Bazley's bounds for two particles on a 3-sphere, with Rydberg-dressed repulsion

Two spin-½ fermions on the surface of a 3-sphere in ℝ⁴ have H = −½(∇₁² + ∇₂²) + V, with V = 20/(1 + r⁶) along the chord r, for unit radius. E is the second level of symmetry ¹D°, whose states are functions of r times (x₁y₂ − x₂y₁)(z₁ − z₂) + (x₁z₂ − x₂z₁)(y₁ − y₂).

Bounds are rounded outwards (lower ones down, upper ones up). Gaps come from the printed numbers.

Write the state as f(r) times the free state with orbital momenta 1 and 2. On f, H = 11/2 + K + V, and means ⟨…⟩ have the weight r⁶(4 − r²)^(3/2) on [0, 2]. Here Krᵏ = ¼k(k + 10) rᵏ − k(k + 5) rᵏ⁻², so Kr² = −14 + 6r². ⟨Krᵏ⟩ = 0 gives ⟨r²⟩ = 7/3, ⟨r⁴⟩ = 6, ⟨r⁶⟩ = 33/2, ⟨r⁸⟩ = 143/3 and ⟨r¹⁰⟩ = 143.

K has eigenfunctions f₀ = 1 and f₁ = 1 − (3/7)r², at 0 and 6, and ⟨f₁²⟩ = ⟨1 − (6/7)r² + (9/49)r⁴⟩ = 1 − 2 + 54/49 = 5/49. If P projects on the first n, Schwarz's inequality gives Bazley's V ≥ P(PV⁻¹P)⁻¹P. K plus this smaller operator is an n × n matrix with all other levels untouched, so its levels are lower bounds. V⁻¹ = (1 + r⁶)/20 needs
⟨f₀|1 + r⁶|f₀⟩ = ⟨1 + r⁶⟩ = 1 + 33/2 = 35/2
⟨f₀|1 + r⁶|f₁⟩ = ⟨1 − (3/7)r² + r⁶ − (3/7)r⁸⟩ = 1 − 1 + 33/2 − 143/7 = −55/14
⟨f₁|1 + r⁶|f₁⟩ = ⟨1 − (6/7)r² + (9/49)r⁴ + r⁶ − (6/7)r⁸ + (9/49)r¹⁰⟩ = 197/98.
Normalized, V⁻¹ ≈ [[0.8750, −0.6149], [−0.6149, 0.9850]], which is inverted before rounding.
For n = 2, inverting and adding K gives [[2.036, 1.271], [1.271, 7.809]], with second eigenvalue 4.9225 + √(2.8865² + 1.271²) ≈ 8.076 < 14, so E − 11/2 ≥ 8.076.

Rayleigh–Ritz in the same functions gives upper bounds. Here are the bounds on E − 11/2, with gaps relative to V's shift of this level, about 3.79.
n | lower | upper | gap
2 | 8.076 | 11.734 | 97%
3 | 9.674 | 9.806 | 3.5%
4 | 9.769 | 9.803 | 0.90%
8 | 9.79446 | 9.79481 | 0.0092%
16 | 9.794776349 | 9.794776412 | 1.7×10⁻⁶%
32 | 9.79477641026 | 9.79477641027 | 2.6×10⁻¹⁰%
Altogether 15.29477641026 ≤ E ≤ 15.29477641027.